Raising a lower bound one Pauli string at a time: one Zn–F σ bond and two lone pairs of ZnF⁺ with its Zn–F bond stretched to 1.95 Å

ZnF⁺, with its Zn–F bond stretched from 1.70 to 1.95 Å. We keep 6 electrons in 4 localized RHF/def2-TZVP orbitals, and freeze the other 32. Filled in the mean field: 1 = s(F), 2 = p(F), 3 = σ(Zn–F). Empty: 4 = σ*(Zn–F).

With 3 up and 3 down electrons there are 16 determinants, which fit in 4 qubits. Qubits 1 and 2 say which orbital has no up electron, as 00, 10, 01 or 11 for orbitals 1 to 4, and qubits 3 and 4 say which has no down electron. In Pauli strings, with rounded coefficients in millihartree and without its constant or any very small terms, H is defined as the average of this sum and its image under the exchange of qubits 1 ↔ 3 and 2 ↔ 4:
108 X1 + 719 Z1 + 398 X2 + 472 Z2 − 25 X1X2 − 108 X1Z2 + 25 Y1Y2 + 398 Z1X2 − 34 Z1Z2 + 62 X1X3 + 36 X1Z3 + 23 Z1Z3 + 19 X1X4 + 34 X1Z4 − 4 Z1X4 + 38 Z1Z4 + 15 X2X4 − 18 X2Z4 + 77 Z2Z4 + 26 X1X2X3 − 11 X1X2Z3 + 11 X1Z2X3 − 36 X1Z2Z3 + 23 X1X2X4 − 30 X1X2Z4 − 9 X1Z2X4 − 34 X1Z2Z4 + 30 Y1Y2X3 + 9 Z1X2X3 − 38 Z1Z2X3 + 11 Y1Y2Z3 − 3 Y1Y2X4 + 30 Y1Y2Z4 − 4 Z1X2Z3 − 8 Z1Z2Z3 + 13 Z1X2X4 − 18 Z1X2Z4 − 32 Z1Z2X4 + 16 Z1Z2Z4 + 23 X1X2X3X4 + 30 X1X2X3Z4 + 22 Y1Y2X3X4 + 3 X1X2Z3X4 − 16 X1X2Z3Z4 + 62 X1Z2X3Z4 + 26 Y1Y2X3Z4 − 19 X1Z2Z3X4 + 38 X1Z2Z3Z4 + 23 Y1Y2Y3Y4 − 23 Y1Y2Z3X4 + 16 Y1Y2Z3Z4 + 15 Z1X2Z3X4 − 32 Z1X2Z3Z4 + 34 Z1Z2Z3Z4

E₀ is the lowest eigenvalue of this H. Its energy is linear in the moments, the expectation values of Pauli strings. As H is real, we can take the state to be real, so that strings with an odd number of Y's have moment zero. We also average the state over the exchange, so that a string and its image have the same moment. Minimizing ⟨H⟩ over all values of the moments that meet a chosen set of necessary conditions is a semidefinite program, and gives a lower bound (the moment or sum-of-squares hierarchy, or bootstrap).

The conditions that we impose are:
- Box bounds: every moment is within ±1.
- The square O†O has ⟨O†O⟩ ≥ 0 for every real combination O of the operators in a chosen basis, so that their moment matrix ⟨A†B⟩ is positive semidefinite. The basis can hold 1 and any string on one or two qubits, times i if it has an odd number of Y's. Products follow from X² = Y² = Z² = 1, XY = iZ, YZ = iX and ZX = iY. A moment enters the program when it first appears in H or in a condition, so a larger basis can bring new unknowns. So we test a candidate on the known part of its matrix, leaving out the operators whose products with it are new moments.

This H is small enough to diagonalize, so we do that first. To make a trial state, we take the main kets of the exact lowest state, and optimize and round their amplitudes. This trial state, which we don't normalize, gives an upper bound. Its kets give the qubits in order, with Z = 1 on 0 and Z = −1 on 1.
ψ = 500|1111⟩ − 50|0101⟩ + 17|0100⟩ + 17|0001⟩ + 14|1101⟩ + 14|0111⟩ − 9|0000⟩ − 8|1100⟩ − 8|0011⟩ − 7|1010⟩
Its energy is U ≈ −1073.271, and its correlation energy, counted from its first ket, is 12.3. By the gap we mean U minus the lower bound, and by a gain or loss a rise or fall of the lower bound. We also use E₀ to judge our progress and decide when to stop.

We start with these operators in the basis:
Basis: 1, X1, iY1, Z1, X2, iY2, Z2, X3, iY3, Z3, X4, iY4, Z4
The bound is then −1972.

At each step we look for single operators or small groups that would rule out the current minimizer, and shortlist them, mainly by cheap estimates that use ψ. We try each candidate by solving again, and keep the one that raises the bound most per operator. Those that we show or work through are picked afterwards: the winner, and a sample that favours large gains and violations. Choices are made before rounding, and ties or very near ties are broken arbitrarily. Gains, losses and computed bounds follow from the rounded gaps, so a very small gain or loss shows as zero. Moments, matrix entries, weights and other diagnostics are each rounded from unrounded values, so they can disagree in the last digits, or show as zero when small. Numbers are computed in floating point unless they are called proved. Proved bounds are rounded outwards, and the windows between them come from the printed numbers, as do percentages. By the minimizer we mean the optimal moments, taken near their analytic centre if they aren't unique.

In tables, O combines the new operators, and perhaps some already in the basis, so that its square has a negative average at the minimizer.

Steps 1 to 6, showing only what we keep:
step | gap | add | O | ⟨O†O⟩ | in ψ | gain
1 | 899 | X1Z2 | X1Z2 + 0.7 X3 − 0.7 Z4 − 0.6 X4 | −2.4 | 2.6 | 131
2 | 768 | Z3Z4 | Z3Z4 − 0.9 Z1 + 0.9 Z2 | −2.0 | 1.1 | 134
3 | 634 | Z1X2 | Z1X2 − 0.9 Z4 − 0.9 Z3Z4 | −2.3 | 1.0 | 127
4 | 507 | X3X4 | X1 + X1Z2 + X3X4 | −2.9 | 1.0 | 115
5 | 392 | Y3Y4 | X1 + X1Z2 + Y3Y4 | −2.9 | 1.0 | 107
6 | 284.5 | Z1Z2 | Z1Z2 + Z3Z4 − 1 | −2.6 | 1.1 | 99.7

The dual solution is a certificate: it writes ⟨H⟩ as the bound plus nonnegative terms, such as weighted squares. A term's slack is its value in ψ, so the slacks add up to the gap and show where the bound, or ψ, falls short. In a tight certificate, an operator's square can therefore have a large weight only if the operator nearly annihilates ψ. A certificate's split into squares isn't unique, so squares that we quote in different places can come from different splits.

Step 7. The gap is 184.8. We try 50 candidates, and show 8.
Terms with most slack, taking at most one from each block: 62(1 + ⟨X1Z2X3Z4⟩) has 50; 22(1 + ⟨Y1Y2X3X4⟩) has 23; 23(1 + ⟨X1X2X3X4⟩) has 22.
(a) The minimizer has ⟨X1Z2Z3X4⟩ = 1 (−0.01 in ψ; coefficient −19 in ⟨H⟩, counting every term with this moment), ⟨X1Z2X3Z4⟩ = −1 (−0.20 in ψ; coefficient 62 in ⟨H⟩), ⟨Y1Y2⟩ = 0.01 and ⟨Z1Z2⟩ = 0.85. For O = X3Z4 + 0.6 X1Z2 − 0.6 Z1X2 + 0.5 iY3,
⟨O†O⟩ = 1.97 + 1.2⟨X1Z2X3Z4⟩ − 1.2⟨X1Z2Z3X4⟩ − ⟨Z1Z2⟩ − 0.72⟨Y1Y2⟩ = 1.97 − 1.20 − 1.20 − 0.85 − 0.01 = −1.29, against 0.75 in ψ.
Adding X3Z4 would constrain ⟨X1Z2X3Z4⟩ and ⟨X1Z2Z3X4⟩, whose box-bound terms have slack 50 + 19 = 69. It gains 64.3.
(b) The minimizer has ⟨Z1X2Z3X4⟩ = −1 (−0.02 in ψ; coefficient 15 in ⟨H⟩). For O = Z3X4 − 0.7 X1Z2 + 0.7 Z1X2,
⟨O†O⟩ = 1.98 − 1.4⟨X1Z2Z3X4⟩ + 1.4⟨Z1X2Z3X4⟩ − 0.98⟨Y1Y2⟩ = 1.98 − 1.40 − 1.40 − 0.01 = −0.83, against 1.9 in ψ.
Adding Z3X4 would constrain ⟨X1Z2Z3X4⟩ and ⟨Z1X2Z3X4⟩, whose box-bound terms have slack 19 + 15 = 34. It gains 33.1.
Gains from other candidates: iX1Y3 → 2.4; X1Z3 → 10.3; Z1Z4 → 5.7; X2Z3 → 6.3; X2X4 → 2.6; iY2Z4 → 9.4.
We keep X3Z4. To see why X3Z4 and iY3 go together, note that X3Z4|1111⟩ = −iY3|1111⟩. So this ket of ψ is annihilated by X3Z4 + iY3. Its square averages to 0.048 in ψ, against 1.0 for X3Z4 alone. The new certificate has X3Z4 in the square of X1Z2 + 0.95 X3Z4 + 0.4 iY3 − 1.45 + …, with weight 33, and its cross terms with X3Z4 supply all of the coefficient 62 of ⟨X1Z2X3Z4⟩ in ⟨H⟩.

Step 8. The gap is 120.5. We try 50 candidates, and show 10.
Terms with most slack: 22(1 + ⟨Y1Y2X3X4⟩) has 23; 23(1 + ⟨X1X2X3X4⟩) has 22.
The off-diagonal moments that lower the minimizer's energy most, relative to ψ, are ⟨Y1Y2X3X4⟩ = −1 (0.04 in ψ; coefficient 22 in ⟨H⟩), ⟨X1X2X3X4⟩ = −1 (−0.03 in ψ; coefficient 23 in ⟨H⟩) and ⟨Y1Y2Y3Y4⟩ = −1 (−0.03 in ψ; coefficient 23 in ⟨H⟩).
The minimizer has ⟨X1X2Z4⟩ = 0.33 (0.03 in ψ; coefficient −30 in ⟨H⟩), ⟨Z2⟩ = −0.903 and ⟨X1X2⟩ = −0.06. For O = X1 − X2Z4 + 0.9 X1Z2 − 0.8 X2,
⟨O†O⟩ = 3.45 − 2⟨X1X2Z4⟩ + 3.4⟨Z2⟩ − 1.6⟨X1X2⟩ = 3.450 − 0.660 − 3.070 + 0.096 = −0.184, against 0.049 in ψ.
Adding X2Z4 gains 8.5.
Other candidates:
add | O | ⟨O†O⟩ | in ψ | gain
X1X2 | X1X2 + X3X4 + Y3Y4 | −2.7 | 1.1 | 41.4
X1X2, Y1Y2 | X1X2 + Y1Y2 + X3X4 + Y3Y4 | −7.4 | 0.12 | 59.0
Y1Y2 | Y1Y2 + X3X4 + Y3Y4 | −2.7 | 1.1 | 42.1
Z1Z3 | Z1 + Z3 + Z1Z3 + 1 | −0.68 | 0.20 | 3.6
Z1Z3, X2X4 | Z1Z3 + 0.8 X2X4 − 0.6 Z1Z2 | −0.52 | 0.80 | 15.4
iZ1Y4 | iY3 − 0.8 X3 + 0.7 iZ1Y4 + 0.6 iY4 − 0.4 iY1 | −0.19 | 0.10 | 4.0
X2X4 | Z1Z2 + Z3Z4 − 0.4 X2X4 + 0.1 X3X4 − 1.7 | −0.10 | 0.37 | 1.6
iY2Z4 | X1Z2 − iY2Z4 + 0.9 X1 − 0.8 iY2 | −0.19 | 0.049 | 7.2
iZ2Y4 | iZ2Y4 − X3Z4 − 0.9 X3 + 0.8 iY4 | −0.19 | 0.049 | 6.6
We keep Y1Y2.

Step 9. The gap is 78.4. We try 50 candidates, and show 12.
(a) The minimizer has ⟨Y1Y2Z3X4⟩ = 0.40 (0.00 in ψ; coefficient −23 in ⟨H⟩), ⟨Z1⟩ = −0.88, ⟨Z2⟩ = −0.88 and ⟨Y1Y2X4⟩ = −0.07. For O = Z1X2 − Y3Y4 − 0.8 iY3X4 + 0.7 X2,
⟨O†O⟩ = 3.13 − 2⟨Y1Y2Z3X4⟩ + 1.4⟨Z1⟩ + 1.6⟨Z2⟩ − 1.4⟨Y1Y2X4⟩ = 3.13 − 0.80 − 1.23 − 1.41 + 0.10 = −0.21, against 0.17 in ψ.
Adding iY3X4 would bring in the new moments ⟨Y1X2Y3⟩ and ⟨Y1X2Y4⟩. It gains 18.6.
(b) The minimizer has ⟨Z1X2Z3X4⟩ = −1 (−0.02 in ψ; coefficient 15 in ⟨H⟩) and ⟨Z1X2X4⟩ = 0.01. For O = Z1X2 + 0.7 X2 + 0.7 Z3X4,
⟨O†O⟩ = 1.98 + 1.4⟨Z1⟩ + 1.4⟨Z1X2Z3X4⟩ + 0.98⟨Z1X2X4⟩ = 1.98 − 1.23 − 1.40 + 0.01 = −0.64, against 0.62 in ψ.
Adding Z3X4 would constrain ⟨Z1X2Z3X4⟩, whose box-bound term has slack 15. It gains 10.0.
Gains from other candidates: X1X2 → 16.9; iX1Y2 → 13.6; iZ1Y2 → 10.2; X1X3 → 15.9; iY1X3 → 15.3; Y1Y3 → 11.2; Z1Z3, X2X4 and iX2Y4 → 18.9; Z1Z4 → 6.4; Z2X3 → 10.9; iZ2Y4 → 6.7.
We keep iY3X4. Note that iY3X4|1111⟩ = X3X4|1111⟩. So this ket of ψ is annihilated by iY3X4 − X3X4. Its square averages to 0.054 in ψ, against 1.0 for iY3X4 alone. The new certificate has iY3X4 in the square of X3 − 0.96 iY3 − 0.85 iY3X4 + 0.72 X3X4 + …, with weight 66, and its cross terms with iY3X4 supply 112 of the coefficient 398 of ⟨Z1X2⟩ in ⟨H⟩.

Step 10. The gap is 59.8. We try 50 candidates, and show 10.
(a) The minimizer has ⟨X1Z2X3Z4⟩ = −0.49 (−0.20 in ψ; coefficient 62 in ⟨H⟩) and ⟨Z1⟩ = −0.927. For O = X3Z4 − 0.9 iY3Z4 + 0.5 X1Z2,
⟨O†O⟩ = 2.06 + 1.8⟨Z1⟩ + ⟨X1Z2X3Z4⟩ = 2.060 − 1.669 − 0.490 = −0.099, against 0.11 in ψ.
Adding iY3Z4 would bring in the new moments ⟨Y1Z2Y3⟩ and ⟨Y1Z2Y4⟩. It gains 6.5.
(b) The minimizer has ⟨X1X2X3X4⟩ = −1 (−0.03 in ψ; coefficient 23 in ⟨H⟩), ⟨Z1Z2⟩ = 0.80, ⟨Y1Y2X3X4⟩ = −0.08 and ⟨Y1Y2Y3Y4⟩ = −0.40. For O = X1X2 + X3X4 + 0.7 Y1Y2 + 0.7 Y3Y4,
⟨O†O⟩ = 2.98 + 2⟨X1X2X3X4⟩ − 2.8⟨Z1Z2⟩ + 2.8⟨Y1Y2X3X4⟩ + 0.98⟨Y1Y2Y3Y4⟩ = 2.98 − 2.00 − 2.24 − 0.22 − 0.39 = −1.87, against 0.26 in ψ.
Adding X1X2 would constrain ⟨X1X2X3X4⟩, whose box-bound term has slack 22. It gains 21.9.
Gains from other candidates: iX1Y2 → 7.4; iZ1Y2 → 3.4; Y1Y3 → 6.4; Z1Z3 → 2.2; Z1Z4 → 2.3; Z2X3 → 6.6; Z2X4 → 3.4; Z3X4 → 9.3.
We keep X1X2. Note that X1X2|1111⟩ = −Y1Y2|1111⟩. So this ket of ψ is annihilated by X1X2 + Y1Y2. Its square averages to 0.048 in ψ, against 1.0 for X1X2 alone. The new certificate has X1X2 in the square of X3X4 + 0.86 X1X2 + 0.82 X1 + 0.75 Y1Y2 + …, with weight 13, and its cross terms with X1X2 supply all of the coefficient 23 of ⟨X1X2X3X4⟩ in ⟨H⟩.

Step 11. The gap is 37.9. We try 48 candidates, and show 11.
Terms with most slack: 15(1 + ⟨Z1X2Z3X4⟩) has 15; the square of iY1 − 0.96 Z2 − 0.81 Z4 − 3.22 + … with weight 21 has 13.
(a) The minimizer has ⟨Z1X2Z3X4⟩ = −1 (−0.02 in ψ; coefficient 15 in ⟨H⟩), ⟨Y1Y3⟩ = 0.35 and ⟨X1X2X3X4⟩ = −0.33. For O = Z1Z3 + X2X4 + 0.6 X1X3,
⟨O†O⟩ = 2.36 + 2⟨Z1X2Z3X4⟩ − 1.2⟨Y1Y3⟩ + 1.2⟨X1X2X3X4⟩ = 2.36 − 2.00 − 0.42 − 0.40 = −0.46, against 2.0 in ψ.
Adding X1X3, Z1Z3 and X2X4 gains 24.0, and separately they gain 7.7, 2.3 and 1.9.
(b) The minimizer has ⟨Z1⟩ = −0.91, ⟨X2X4⟩ = −0.12 and ⟨Z1X2X4⟩ = −0.04. For O = Z1X2 + Z3X4 + 0.6 X2 + 0.6 X4,
⟨O†O⟩ = 2.72 + 2⟨Z1X2Z3X4⟩ + 2.4⟨Z1⟩ + 2.4⟨Z1X2X4⟩ + 0.72⟨X2X4⟩ = 2.72 − 2.00 − 2.18 − 0.10 − 0.09 = −1.65, against 0.41 in ψ.
Adding Z3X4 gains 9.6.
Gains from other candidates: Y1Y3 → 7.9; iZ1Y3 → 4.7; Z1Z3, X2X4 and Z2Z4 → 24.5; Z1Z4 → 3.3; iY2X3 → 0.8; Z2X3 → 7.1; X2X4 → 1.9; iY2Z4 → 4.4; Z2Z4 → 8.8.
We keep Z3X4. Note that Z3X4|1111⟩ = −X4|1111⟩. So this ket of ψ is annihilated by Z3X4 + X4. Its square averages to 0.054 in ψ, against 1.0 for Z3X4 alone. The new certificate has Z3X4 in the square of Z3X4 + 0.81 X4 + 0.34 Z1X2 + 0.99 + …, with weight 22, and its cross terms with Z3X4 supply all of the coefficient 15 of ⟨Z1X2Z3X4⟩ in ⟨H⟩.

If a square averages to −v at the minimizer, forcing it up to zero should raise the bound by about kv²/2, where k is its stiffness. A new operator often gains more than that, since it allows other squares too. One extra solve gives the stiffness of every square: 1/k = gᵀ(∇²Φ)⁻¹g, where g is the gradient of that average with respect to the independent moments, and Φ = −μ Σ log det is the interior-point solver's barrier, summed over the blocks and scalar inequalities, at the central path's point with μ = gap/200. These estimates can be a poor guide, so we leave them out at steps where box bounds account for much of the gap, and out of a step's table, or its set of worked examples, if that has an estimate far above the gap.

Step 12. The gap is 28.30. We try 47 candidates, and show 8.
Terms with most slack: the square of iY1 − 0.91 Z4 − 0.9 Z2 − 3.23 + … with weight 19 has 14.
Off the diagonal, the energy is lowered most by ⟨X2⟩ = −0.06 (−0.01 in ψ; coefficient 398 in ⟨H⟩), ⟨X1Z2X3Z4⟩ = −0.51 (−0.20 in ψ; coefficient 62 in ⟨H⟩) and ⟨X1X3⟩ = −0.37 (−0.20 in ψ; coefficient 62 in ⟨H⟩).
add | lowest eigenvector of the enlarged matrix | eigenvalue −v | eigenvector's square in ψ | k | kv²/2 | gain
Y1Y3, Y2Y4 | 0.4 Y2Y4 + 0.4 Y1Y3 + 0.3 Z1Z2 − 0.7 + … | −0.28 | 0.17 | 320 | 13 | 12.33
Z1X3 | 0.5 X3 + 0.5 Z1X3 − 0.3 iY3 + 0.3 iY3X4 + … | −0.18 | 0.070 | 370 | 6.0 | 7.27
iX1Y4 | 0.6 X3X4 − 0.5 iY3X4 − 0.3 X3 + 0.2 iX1Y4 + … | −0.047 | 0.057 | 3000 | 3.3 | 3.30
X1Z4 | 0.5 X1Z2 + 0.5 X3Z4 + 0.4 X1Z4 + 0.4 X1 + … | −0.11 | 0.065 | 1000 | 6.1 | 9.28
iY1X4 | 0.5 iY3X4 − 0.5 X1X2 − 0.5 X3X4 − 0.4 iY1X4 + … | −0.16 | 0.11 | 1000 | 13 | 8.92
iY2Z3 | 0.4 iY2 + 0.4 iY2Z3 − 0.3 Z2 − 0.3 Z1Z2 + … | −0.045 | 0.078 | 2000 | 2.0 | 1.74
X2X4, Z2Z4 | 0.5 Z2Z4 + 0.4 X2X4 + 0.3 Z2 + 0.3 Z4 + … | −0.64 | 0.13 | 41 | 8.4 | 13.62
Z2Z4 | 0.5 Z2Z4 + 0.4 Z2 + 0.4 Z4 + 0.3 + … | −0.37 | 0.004 | 98 | 6.7 | 9.70
We keep Z2Z4. Note that Z2Z4|1111⟩ = −Z2|1111⟩. So this ket of ψ is annihilated by Z2Z4 + Z2. Its square averages to 0.008 in ψ, against 1.0 for Z2Z4 alone. The new certificate has Z2Z4 in the square of iY3X4 + 0.86 Z2 + 0.72 Y3Y4 + 0.54 Z2Z4 + …, with weight 38.

Step 13. The gap is 18.60. We try 46 candidates.
Terms with most slack: the square of iY1 + 0.89 iY3 − 0.75 X1 − 2.61 + … with weight 26 has 9.1.
Off the diagonal, the energy is lowered most by ⟨X1Z2X3Z4⟩ = −0.40 (−0.20 in ψ; coefficient 62 in ⟨H⟩), ⟨X2⟩ = −0.039 (−0.009 in ψ; coefficient 398 in ⟨H⟩), ⟨X1X3⟩ = −0.36 (−0.20 in ψ; coefficient 62 in ⟨H⟩) and ⟨Z1X2⟩ = −0.029 (−0.009 in ψ; coefficient 398 in ⟨H⟩).
As a check, we then solve for each operator not yet in the basis, with these gains: iX1Y2 → 2.43; iY1X2 → 0.00; iY1Z2 → 3.29; iZ1Y2 → 3.44; X1X3 → 8.09; iX1Y3 → 7.59; X1Z3 → 7.88; iY1X3 → 7.48; Y1Y3 → 8.31; iY1Z3 → 5.86; Z1X3 → 8.17; iZ1Y3 → 5.87; Z1Z3 → 3.76; X1X4 → 6.92; iX1Y4 → 3.13; X1Z4 → 2.80; iY1X4 → 5.94; Y1Y4 → 3.39; iY1Z4 → 0.86; Z1X4 → 2.55; iZ1Y4 → 1.74; Z1Z4 → 2.50; X2X3 → 4.48; iX2Y3 → 3.08; X2Z3 → 2.51; iY2X3 → 0.86; Y2Y3 → 3.86; iY2Z3 → 1.73; Z2X3 → 2.88; iZ2Y3 → 0.92; Z2Z3 → 2.52; X2X4 → 3.92; iX2Y4 → 3.32; X2Z4 → 2.24; iY2X4 → 3.39; Y2Y4 → 2.93; iY2Z4 → 2.03; Z2X4 → 2.23; iZ2Y4 → 2.03; iX3Y4 → 4.86; iY3Z4 → 4.33; iZ3Y4 → 3.66.
The best of these is also the best of our candidates. We keep Y1Y3.

Step 14. The gap is 10.29. We try 46 candidates.
Off the diagonal, the energy is lowered most by ⟨Z1X2⟩ = −0.029 (−0.009 in ψ; coefficient 398 in ⟨H⟩), ⟨X1Z2X3Z4⟩ = −0.30 (−0.20 in ψ; coefficient 62 in ⟨H⟩) and ⟨Z1X2Z3X4⟩ = −0.36 (−0.02 in ψ; coefficient 15 in ⟨H⟩).
As a check, we then solve for each operator not yet in the basis, with these gains: iX1Y2 → 2.39; iY1X2 → 0.00; iY1Z2 → 3.11; iZ1Y2 → 2.37; X1X3 → 1.63; iX1Y3 → 2.42; X1Z3 → 2.23; iY1X3 → 2.32; iY1Z3 → 1.08; Z1X3 → 2.65; iZ1Y3 → 1.40; Z1Z3 → 2.33; X1X4 → 4.58; iX1Y4 → 1.36; X1Z4 → 2.43; iY1X4 → 3.50; Y1Y4 → 3.40; iY1Z4 → 0.75; Z1X4 → 1.91; iZ1Y4 → 1.62; Z1Z4 → 1.39; X2X3 → 3.44; iX2Y3 → 3.40; X2Z3 → 1.61; iY2X3 → 0.40; Y2Y3 → 3.08; iY2Z3 → 1.62; Z2X3 → 2.65; iZ2Y3 → 0.85; Z2Z3 → 1.37; X2X4 → 3.50; iX2Y4 → 3.09; X2Z4 → 2.36; iY2X4 → 3.11; Y2Y4 → 3.46; iY2Z4 → 1.97; Z2X4 → 2.45; iZ2Y4 → 2.05; iX3Y4 → 3.99; iY3Z4 → 4.31; iZ3Y4 → 2.59.
The best of these is also the best of our candidates. We keep X1X4.

Step 15. The gap is 5.71. We try 45 candidates, and show 9.
Terms with most slack: the square of iY3X4 + 0.81 Z3 + 0.79 Z4 + 1.39 + … with weight 60 has 2.8.
add | eigenvector | −v | in ψ | k | kv²/2 | gain
iY1X3 | 0.6 Y1Y3 + 0.5 iY1X3 − 0.3 Z2Z4 + 0.3 Z1Z2 + … | −0.024 | 0.0060 | 510 | 0.15 | 0.92
Z1X3 | 0.5 Z1X3 + 0.4 X3 + 0.4 iY3X4 − 0.3 X3X4 + … | −0.045 | 0.014 | 2400 | 2.4 | 1.96
Z1Z3 | 0.5 Z1Z3 + 0.3 Z3 + 0.3 Z1 − 0.3 X4 + … | −0.084 | 0.026 | 360 | 1.3 | 1.58
X1Z4 | 0.5 X1 + 0.5 X1Z4 − 0.3 Z2 + 0.4 + … | −0.027 | 0.0037 | 1700 | 0.62 | 1.52
Z2Z3 | 0.5 Z2Z3 + 0.4 Z1Z2 + 0.4 Z2 + 0.3 Z3 + … | −0.032 | 0.017 | 1800 | 0.92 | 0.91
X2X4 | 0.4 Z2Z4 + 0.3 Z4 + 0.3 Z2 + 0.3 X2X4 + … | −0.082 | 0.057 | 240 | 0.81 | 1.27
iX2Y4 | 0.5 Z2 + 0.4 Z4 + 0.4 Z2Z4 + 0.3 iX2Y4 + … | −0.068 | 0.052 | 340 | 0.79 | 1.19
iX3Y4 | 0.5 Y3Y4 + 0.5 iX3Y4 + 0.3 iY3X4 + 0.3 Y1Y2 + … | −0.023 | 0.013 | 4700 | 1.2 | 1.97
iZ3Y4 | 0.5 Z3X4 − 0.5 iZ3Y4 − 0.4 Z3Z4 + 0.3 Z1X2 + … | −0.027 | 0.024 | 5000 | 1.8 | 1.83
We keep iX3Y4. The new certificate has iX3Y4 in the square of iY3X4 − 0.98 X3X4 + 0.85 Y3Y4 + 0.81 iX3Y4 + …, with weight 58.

Step 16. The gap is 3.74. We try 44 candidates, and show 10.
Terms with most slack: the square of iY3X4 − 0.94 X3X4 + 0.9 Z2 + 1.67 + … with weight 33 has 1.9.
add | eigenvector | −v | in ψ | k | kv²/2 | gain
Z1X3 | 0.5 X3 + 0.5 Z1X3 + 0.4 iY3X4 − 0.3 X3X4 + … | −0.037 | 0.010 | 3200 | 2.2 | 2.23
Z1X3, iZ1Y3 | 0.5 iZ1Y3 − 0.5 Z1X3 + 0.4 X3X4 − 0.3 iY3X4 + … | −0.084 | 0.0072 | 470 | 1.7 | 2.47
Z1Z3 | 0.5 Z1Z3 + 0.4 Z3 + 0.4 Z1 − 0.3 X4 + … | −0.059 | 0.025 | 430 | 0.75 | 1.60
X1Z4 | 0.5 X1 + 0.5 X1Z4 − 0.3 Z2 + 0.3 + … | −0.019 | 0.0042 | 3200 | 0.58 | 1.10
Y1Y4 | 0.4 iY3X4 + 0.4 Y1Y4 − 0.3 Y1Y2 − 0.3 X1 + … | −0.015 | 0.010 | 2300 | 0.26 | 0.57
iY1Z4 | 0.5 iY3 + 0.4 iY1Z4 + 0.4 iY1 − 0.3 X3 + … | −0.021 | 0.0052 | 1700 | 0.37 | 0.37
Z1X4 | 0.5 Z3 − 0.3 Z1X4 − 0.3 X4 + 0.4 + … | −0.012 | 0.018 | 4000 | 0.29 | 0.81
Z1X4, iZ1Y4 | 0.5 iZ1Y4 − 0.4 Z1X4 − 0.3 Z4 − 0.3 X4 + … | −0.048 | 0.014 | 1200 | 1.4 | 1.68
iZ1Y4 | 0.5 Z3X4 − 0.4 iZ1Y4 + 0.4 Z4 + 0.4 Z3Z4 + … | −0.023 | 0.010 | 4200 | 1.1 | 1.08
X2X4 | 0.4 Z2Z4 + 0.4 Z4 + 0.3 Z2 + 0.2 X2X4 + … | −0.047 | 0.031 | 440 | 0.49 | 0.91
We keep Z1X3. The new certificate has Z1X3 in the square of iY3X4 + 0.96 Z1X3 − 0.96 X3X4 + 0.77 iY1 + …, with weight 26, and its cross terms with Z1X3 supply 38 of the coefficient 62 of ⟨X1X3⟩ in ⟨H⟩.

Step 17. The gap is 1.514. We try 43 candidates.
As a check, we then solve for each operator not yet in the basis, with these gains: iX1Y2 → 0.137; iY1X2 → 0.142; iY1Z2 → 0.286; iZ1Y2 → 0.315; X1X3 → 0.209; iX1Y3 → 0.194; X1Z3 → 0.079; iY1X3 → 0.168; iY1Z3 → 0.119; iZ1Y3 → 0.243; Z1Z3 → 0.271; iX1Y4 → 0.474; X1Z4 → 0.354; iY1X4 → 0.159; Y1Y4 → 0.209; iY1Z4 → 0.052; Z1X4 → 0.217; iZ1Y4 → 0.227; Z1Z4 → 0.238; X2X3 → 0.254; iX2Y3 → 0.197; X2Z3 → 0.204; iY2X3 → 0.169; Y2Y3 → 0.209; iY2Z3 → 0.272; Z2X3 → 0.476; iZ2Y3 → 0.253; Z2Z3 → 0.303; X2X4 → 0.687; iX2Y4 → 0.684; X2Z4 → 0.219; iY2X4 → 0.726; Y2Y4 → 0.749; iY2Z4 → 0.168; Z2X4 → 0.564; iZ2Y4 → 0.205; iY3Z4 → 0.498; iZ3Y4 → 0.431.
The best of these is also the best of our candidates. We keep Y2Y4.

Step 18. The gap is 0.765. We try 42 candidates, and show 8.
add | eigenvector | −v | in ψ | k | kv²/2 | gain
iZ1Y2 | 0.5 iZ1Y2 − 0.4 iX3Y4 + 0.3 X3X4 − 0.3 Z1X2 + … | −0.012 | 0.0011 | 460 | 0.033 | 0.194
iY1Z3 | 0.4 Z1Z2 − 0.4 iY1Z3 + 0.3 Z3Z4 + 0.3 X3Z4 + … | −0.0018 | 0.00071 | 6300 | 0.010 | 0.062
Y1Y4, Y2Y3 | 0.5 Y1Y2 + 0.5 Y3Y4 + 0.4 X1X2 + 0.4 X3X4 + … | −0.0079 | 0.0027 | 3700 | 0.12 | 0.243
X2X3 | 0.5 X1X2 + 0.5 Y3Y4 + 0.4 Y1Y2 + 0.1 X2X3 + … | −0.0083 | 0.0039 | 4900 | 0.17 | 0.219
iZ2Y3, Z2Z3 | 0.5 Z2Z3 + 0.4 iZ2Y3 − 0.3 X4 + 0.2 Z3 + … | −0.0064 | 0.00057 | 5100 | 0.10 | 0.425
Z2Z3 | 0.5 Z2Z3 − 0.4 X4 + 0.4 Z1X2 + 0.3 Z2 + … | −0.0041 | 0.00026 | 15000 | 0.13 | 0.269
iX2Y4 | 0.5 iX2Y4 + 0.5 Y2Y4 − 0.4 Z1X3 + 0.2 + … | −0.011 | 0.0008 | 370 | 0.022 | 0.053
iZ3Y4 | 0.5 iZ3Y4 + 0.3 Z3Z4 − 0.3 Z3X4 − 0.3 X2 + … | −0.0074 | 0.0012 | 2600 | 0.071 | 0.250
We keep Z2Z3.

Step 19. The gap is 0.496. We try 41 candidates, and show 7.
add | eigenvector | −v | in ψ | k | kv²/2 | gain
iY1Z2 | 0.5 X1Z2 − 0.5 iY1Z2 + 0.4 iY3 + 0.3 X3Z4 + … | −0.0048 | 0.00077 | 3800 | 0.044 | 0.193
X1X3 | 0.5 X1X3 + 0.5 Z2Z4 + 0.4 Y1Y3 + 0.2 X1Z2 + … | −0.012 | 0.0007 | 670 | 0.048 | 0.179
iX1Y4 | 0.5 iX1Y4 − 0.4 X1X4 + 0.4 iX3Y4 + 0.2 Y3Y4 + … | −0.0061 | 0.00034 | 5300 | 0.10 | 0.221
Z1X4 | 0.4 Z1X4 + 0.3 Y3Y4 − 0.3 Z3X4 − 0.2 Z2Z3 + … | −0.0035 | 0.0023 | 6200 | 0.038 | 0.104
X2X3 | 0.5 X1X2 + 0.4 Y3Y4 + 0.4 X3X4 + 0.1 X2X3 + … | −0.0087 | 0.0040 | 5600 | 0.21 | 0.208
iX2Y3 | 0.5 Y3Y4 + 0.4 X3X4 + 0.4 Y1Y2 + 0.1 iX2Y3 + … | −0.0073 | 0.0033 | 5100 | 0.14 | 0.182
iY2Z4 | 0.4 iY2Z4 + 0.4 X3X4 + 0.3 X4 + 0.3 iY2 + … | −0.0038 | 0.0032 | 2100 | 0.015 | 0.032
We keep iX1Y4.

Step 20. The gap is 0.275. We try 40 candidates, and show 7.
add | eigenvector | −v | in ψ | k | kv²/2 | gain
X1X3 | 0.6 X1X3 + 0.6 Z2Z4 + 0.5 Y1Y3 − 0.2 Z3Z4 + … | −0.0075 | 0.00046 | 900 | 0.025 | 0.076
X1Z3, iX2Y4, iY2X4 | 0.6 Y2Y4 + 0.4 X1Z3 + 0.4 Z1X3 + 0.3 iX2Y4 + … | −0.013 | 0.0001 | 89 | 0.008 | 0.077
iY1Z4, iZ2Y3 | 0.5 iZ2Y3 + 0.5 iY1Z4 − 0.3 X1Z2 − 0.3 X3Z4 + … | −0.0063 | 0.00026 | 1200 | 0.024 | 0.196
iX2Y3 | 0.4 Y3Y4 + 0.4 X1X2 + 0.4 Y1Y2 + 0.1 iX2Y3 + … | −0.0041 | 0.0013 | 3900 | 0.033 | 0.094
X2Z3 | 0.5 X2Z3 − 0.4 Z1X2 + 0.4 Y3Y4 + 0.3 X3X4 + … | −0.0027 | 0.0013 | 5900 | 0.022 | 0.045
iZ2Y3 | 0.4 iZ2Y3 − 0.4 Y3Y4 − 0.3 iY1 − 0.3 iY3X4 + … | −0.0019 | 0.00045 | 11000 | 0.020 | 0.115
iX2Y4 | 0.5 Y2Y4 + 0.5 iX2Y4 + 0.4 Z1X3 − 0.2 + … | −0.0077 | 0.00023 | 290 | 0.009 | 0.045
We keep iZ2Y3.

Step 21. The gap is 0.160. We try 39 candidates, and show 7.
Terms with most slack: the square of Y3Y4 − 0.97 Z2 + 0.8 iX3Y4 − 0.75 + … with weight 29 has 0.082.
add | eigenvector | −v | in ψ | k | kv²/2 | gain
iY1Z4 | 0.6 iZ2Y3 + 0.6 iY1Z4 + 0.2 iY1 + 0.2 iY3 + … | −0.0044 | 0.00012 | 5600 | 0.054 | 0.081
X2X3 | 0.4 X1X2 + 0.4 Y1Y2 + 0.4 X3X4 + 0.1 X2X3 + … | −0.0029 | 0.00085 | 7300 | 0.031 | 0.074
iY2Z3 | 0.5 iY2Z3 + 0.4 iX1Y4 − 0.4 X1X4 − 0.4 Z1X2 + … | −0.0058 | 0.00042 | 550 | 0.009 | 0.052
X2X4 | 0.6 Z1X3 + 0.5 X2X4 + 0.5 Y2Y4 − 0.2 Z3Z4 + … | −0.0062 | 0.00034 | 450 | 0.009 | 0.049
iX2Y4 | 0.5 Z1X3 + 0.5 Y2Y4 + 0.5 iX2Y4 + 0.2 Z2 + … | −0.0089 | 0.00017 | 390 | 0.015 | 0.044
iY2X4 | 0.5 Z1X3 + 0.5 iY2X4 + 0.5 Y2Y4 + 0.2 Z4 + … | −0.0088 | 0.00018 | 370 | 0.014 | 0.062
iY3Z4 | 0.6 X3Z4 − 0.4 iY3Z4 + 0.4 X1Z2 + 0.3 Y3Y4 + … | −0.00087 | 0.00012 | 140000 | 0.053 | 0.108
We keep iY3Z4. The new certificate has iY3Z4 in the square of X3Z4 + 0.92 Y3Y4 − 0.87 iY3Z4 + 0.84 iX3Y4 + …, with weight 61, and its cross terms with iY3Z4 supply 98 of the coefficient 398 of ⟨X2⟩ in ⟨H⟩.

Step 22. The gap is 0.052. We try 38 candidates, and show 9.
Terms with most slack: the square of Y3Y4 + 0.97 iX3Y4 + 0.67 X3Z4 − 0.44 iY3Z4 + … with weight 82 has 0.027.
add | eigenvector | −v | in ψ | k | kv²/2 | gain
iX1Y2 | 0.5 X1X2 − 0.5 iX1Y2 + 0.4 X3X4 + 0.3 Y3Y4 + … | −0.00087 | 0.00019 | 31000 | 0.012 | 0.024
iY1Z2 | 0.6 iY3Z4 + 0.6 iY1Z2 − 0.2 X1Z2 + 0.2 iY1 + … | −0.0039 | 0.00004 | 3400 | 0.026 | 0.037
X1X3 | 0.6 X1X3 + 0.6 Z2Z4 + 0.5 Y1Y3 − 0.1 Z3Z4 + … | −0.0026 | 0.00046 | 4200 | 0.014 | 0.034
iX1Y3 | 0.6 iX1Y3 + 0.5 Z2Z4 + 0.5 Y1Y3 − 0.2 Z3Z4 + … | −0.0029 | 0.00027 | 5600 | 0.024 | 0.037
X1Z3, iY1Z4, iX2Y4 | 0.4 Y2Y4 + 0.4 iX2Y4 + 0.4 X1Z3 + 0.4 Z1X3 + … | −0.0059 | 0.00003 | 350 | 0.006 | 0.045
X2Z3, Y2Y3 | 0.4 X3X4 + 0.4 Y3Y4 + 0.4 X1X2 + 0.4 Y1Y2 + … | −0.0016 | 0.00027 | 14000 | 0.018 | 0.030
Z2X3 | 0.4 Z2X3 + 0.4 iX3Y4 + 0.4 X3Z4 − 0.3 iZ2Y3 + … | −0.00043 | 0.000071 | 350000 | 0.032 | 0.038
iX2Y4 | 0.5 iX2Y4 + 0.5 Y2Y4 + 0.5 Z1X3 + 0.2 Z2 + … | −0.0037 | 0.00009 | 680 | 0.005 | 0.023
iZ3Y4 | 0.5 iZ3Y4 − 0.4 Z3X4 − 0.3 iY2 − 0.3 iY1 + … | −0.0011 | 0.00008 | 20000 | 0.012 | 0.029
We keep Z2X3. The new certificate has Z2X3 in the square of Y3Y4 + 0.99 iX3Y4 + 0.5 X3 + 0.49 Z2X3 + …, with weight 73.

With 22 operators added, the bound is −1073.285 and the gap is 0.014. We stop here, because little is left to gain in this way.

Putting every allowed operator into the basis would leave a gap of 0.006.

To see which of the first 18 choices still matter, we take each out of the final basis in turn:
operators | gain when added | loss if removed now
X1Z2 | 131 | 53.0
Z3Z4 | 134 | 67.8
Z1X2 | 127 | 16.64
X3X4 | 115 | 22.57
Y3Y4 | 107 | 12.17
Z1Z2 | 99.7 | 68.4
X3Z4 | 64.3 | 53.0
Y1Y2 | 42.1 | 13.41
iY3X4 | 18.6 | 0.241
X1X2 | 21.9 | 23.33
Z3X4 | 9.6 | 14.94
Z2Z4 | 9.70 | 0.011
Y1Y3 | 8.31 | 0.276
X1X4 | 4.58 | 0.131
iX3Y4 | 1.97 | 0.376
Z1X3 | 2.23 | 0.197
Y2Y4 | 0.749 | 0.163
Z2Z3 | 0.269 | 0.034

The sum-of-squares certificate for the conditions that we chose, rounded to rational numbers and verified in exact arithmetic, proves E₀ ≥ −1073.286. These are some of its main squares:
weight | operator | slack
138 | Y3Y4 + 0.79 iX3Y4 + 0.41 iY3X4 + 0.39 X3 + … | 0.006
46 | X1 − 0.76 iY1 − 0.72 iY3 + 0.72 X3X4 + … | 0.003
35 | X3Z4 − 0.93 iY3Z4 + 0.72 X1Z2 − 1.41 + … | 0.002
14 | X3 − 0.7 iY3 + 0.65 X3X4 + 1.45 + … | 0.001
7.7 | Z1X2 + 0.94 Z3 − 0.89 Z3Z4 + 3.79 + … | 0.002
1.4 | X4 − 0.89 iY4 + 0.64 X2 − 0.63 iY2 + … | 0.0002

With the trial state, we have proved −1073.286 ≤ E₀ ≤ −1073.271, a window of 0.015, or 0.12% of ψ's correlation energy. Our earlier diagonalization gave E₀ ≈ −1073.277, so the lower bound is off by 0.009 and the upper by 0.006.